A sum of squares for free fermions on two triangles that share a side

The c are fermion operators, and n = c†c. There are N particles. Enclose the lowest eigenvalue E₀ of
  (a) H = −(c†₁c₂ + c†₁c₃ + c†₂c₃ + c†₂c₄ + c†₃c₄ + h.c.); N = 2
  (b) H = −(2c†₁c₂ + c†₁c₃ + 2c†₂c₃ + 2c†₂c₄ + c†₃c₄ + h.c.); N = 2

Bounds are rounded outwards (lower ones down, upper ones up). Unless stated otherwise, percentages come from the rounded numbers as printed.

(a) The aim is to write the energy as a constant plus squares A†A, whose means cannot be negative. H is unchanged by complex conjugation and the site permutations (1 4) and (2 3). Average the ground state over the group that these generate, and write ≃ between operators that then have equal means. Then H ≃ −8c†₁c₂ − 2c†₂c₃. Take
  A₁ = 4c₁ − 5c₂ + 4c₄
    A₁†A₁ = 16n₁ + 25n₂ + 16n₄ − (20c†₁c₂ − 16c†₁c₄ + 20c†₂c₄ + h.c.) ≃ 32n₁ + 25n₂ − 80c†₁c₂ + 32c†₁c₄
  A₂ = 8c†₁ + 6c†₂ + 5c†₃ + c†₄
    A₂†A₂ = 126 − 64n₁ − 36n₂ − 25n₃ − n₄ − (48c†₁c₂ + 40c†₁c₃ + 8c†₁c₄ + 30c†₂c₃ + 6c†₂c₄ + 5c†₃c₄ + h.c.) ≃ 126 − 65n₁ − 61n₂ − 198c†₁c₂ − 16c†₁c₄ − 60c†₂c₃
  (Σn − 2) ≃ −2 + 2n₁ + 2n₂, whose mean is 0
Let W = A₁†A₁ + 2A₂†A₂ + 49(Σn − 2), and compare it with the energy term by term:
operator | coefficient in W | in 60H
c†₁c₂ | −80 + 2·(−198) = −476 | −480
c†₂c₃ | 2·(−60) = −120 | −120
n₁ | 32 + 2·(−65) + 49·2 = 0 | 0
c†₁c₄ | 32 + 2·(−16) = 0 | 0
n₂ | 25 + 2·(−61) + 49·2 = 1 | 0
1 | 2·126 + 49·(−2) = 154 | 0
So 60H ≃ W − 154 − n₂ − 4c†₁c₂. As ⟨W⟩ ≥ 0 and products of n's have means in [0, 1] and the other terms in [−½, ½], E₀ ≥ (−154 − 1 − 2)/60 = −157/60 ≥ −2.6167.

For an upper bound, take the state (unnormalized; a ket lists its sites' occupations, and its own creation operators stand in the order of those sites):
  2|1100⟩ + 2|1010⟩ + 3|1001⟩ + 2|0101⟩ + 2|0011⟩ on sites 1, 2, 3 and 4, with ⟨c†₁c₂⟩ = ⟨c†₁c₃⟩ = ⟨c†₂c₄⟩ = ⟨c†₃c₄⟩ = 6/25, ⟨c†₂c₃⟩ = 8/25
This gives −8·(6/25) − 2·(8/25) = −64/25 from the hopping. So ⟨H⟩ = −2.56.

Hence −2.6167 ≤ E₀ ≤ −2.56, a gap of 2.2% of the energy that the trial state gains by hopping (2.56). Numerically (uncertified) E₀ ≈ −2.5616, so the lower bound has 97% of the slack. Of the unrounded lower bound's slack in the ground state, in shares rounded to add up, the squares in turn hold 15%, 33%, and the leftover terms 52%.

(b) H is unchanged by complex conjugation and the site permutation (1 4). Average the ground state over the group that these generate, and write ≃ between operators that then have equal means. Then H ≃ −8c†₁c₂ − 4c†₁c₃ − 4c†₂c₃. Take
  A₁ = 5c₁ − 9c₂ + 2c₃ + 5c₄
    A₁†A₁ = 25n₁ + 81n₂ + 4n₃ + 25n₄ − (45c†₁c₂ − 10c†₁c₃ − 25c†₁c₄ + 18c†₂c₃ + 45c†₂c₄ − 10c†₃c₄ + h.c.) ≃ 50n₁ + 81n₂ + 4n₃ − 180c†₁c₂ + 40c†₁c₃ + 50c†₁c₄ − 36c†₂c₃
  A₂ = 5c†₁ + 4c†₂ + 3c†₃
    A₂†A₂ = 50 − 25n₁ − 16n₂ − 9n₃ − (20c†₁c₂ + 15c†₁c₃ + 12c†₂c₃ + h.c.) ≃ 50 − 25n₁ − 16n₂ − 9n₃ − 40c†₁c₂ − 30c†₁c₃ − 24c†₂c₃
  A₃ = 5c†₁ + 7c†₂ + 6c†₃ + 5c†₄
    A₃†A₃ = 135 − 25n₁ − 49n₂ − 36n₃ − 25n₄ − (35c†₁c₂ + 30c†₁c₃ + 25c†₁c₄ + 42c†₂c₃ + 35c†₂c₄ + 30c†₃c₄ + h.c.) ≃ 135 − 50n₁ − 49n₂ − 36n₃ − 140c†₁c₂ − 120c†₁c₃ − 50c†₁c₄ − 84c†₂c₃
  (Σn − 2) ≃ −2 + 2n₁ + n₂ + n₃, whose mean is 0
Let W = A₁†A₁ + 8A₂†A₂ + A₃†A₃ + 100(Σn − 2):
operator | in W | in 80H
c†₁c₂ | −180 + 8·(−40) − 140 = −640 | −640
c†₁c₃ | 40 + 8·(−30) − 120 = −320 | −320
c†₂c₃ | −36 + 8·(−24) − 84 = −312 | −320
n₁ | 50 + 8·(−25) − 50 + 100·2 = 0 | 0
c†₁c₄ | 50 − 50 = 0 | 0
n₂ | 81 + 8·(−16) − 49 + 100 = 4 | 0
n₃ | 4 + 8·(−9) − 36 + 100 = −4 | 0
1 | 8·50 + 135 + 100·(−2) = 335 | 0
So 80H ≃ W − 335 − 4n₂ + 4n₃ − 8c†₂c₃. Thus E₀ ≥ (−335 − 4 − 4)/80 = −4.2875.

For an upper bound, take the state:
  4|1100⟩ + 3|1010⟩ + 5|1001⟩ + 4|0101⟩ + 3|0011⟩ on sites 1, 2, 3 and 4, with ⟨c†₁c₂⟩ = ⟨c†₂c₄⟩ = 4/15, ⟨c†₁c₃⟩ = ⟨c†₃c₄⟩ = 1/5, ⟨c†₂c₃⟩ = 8/25
This gives −8·(4/15) − 4·(1/5) − 4·(8/25) = −316/75 from the hopping. So ⟨H⟩ = −316/75 ≤ −4.2133.

Hence −4.2875 ≤ E₀ ≤ −4.2133, a gap of 1.8% of the energy that the trial state gains by hopping (4.213). Numerically E₀ ≈ −4.2182, so the lower bound has 93% of the slack. The squares hold 5%, 3%, 4%, and the leftover terms 88%.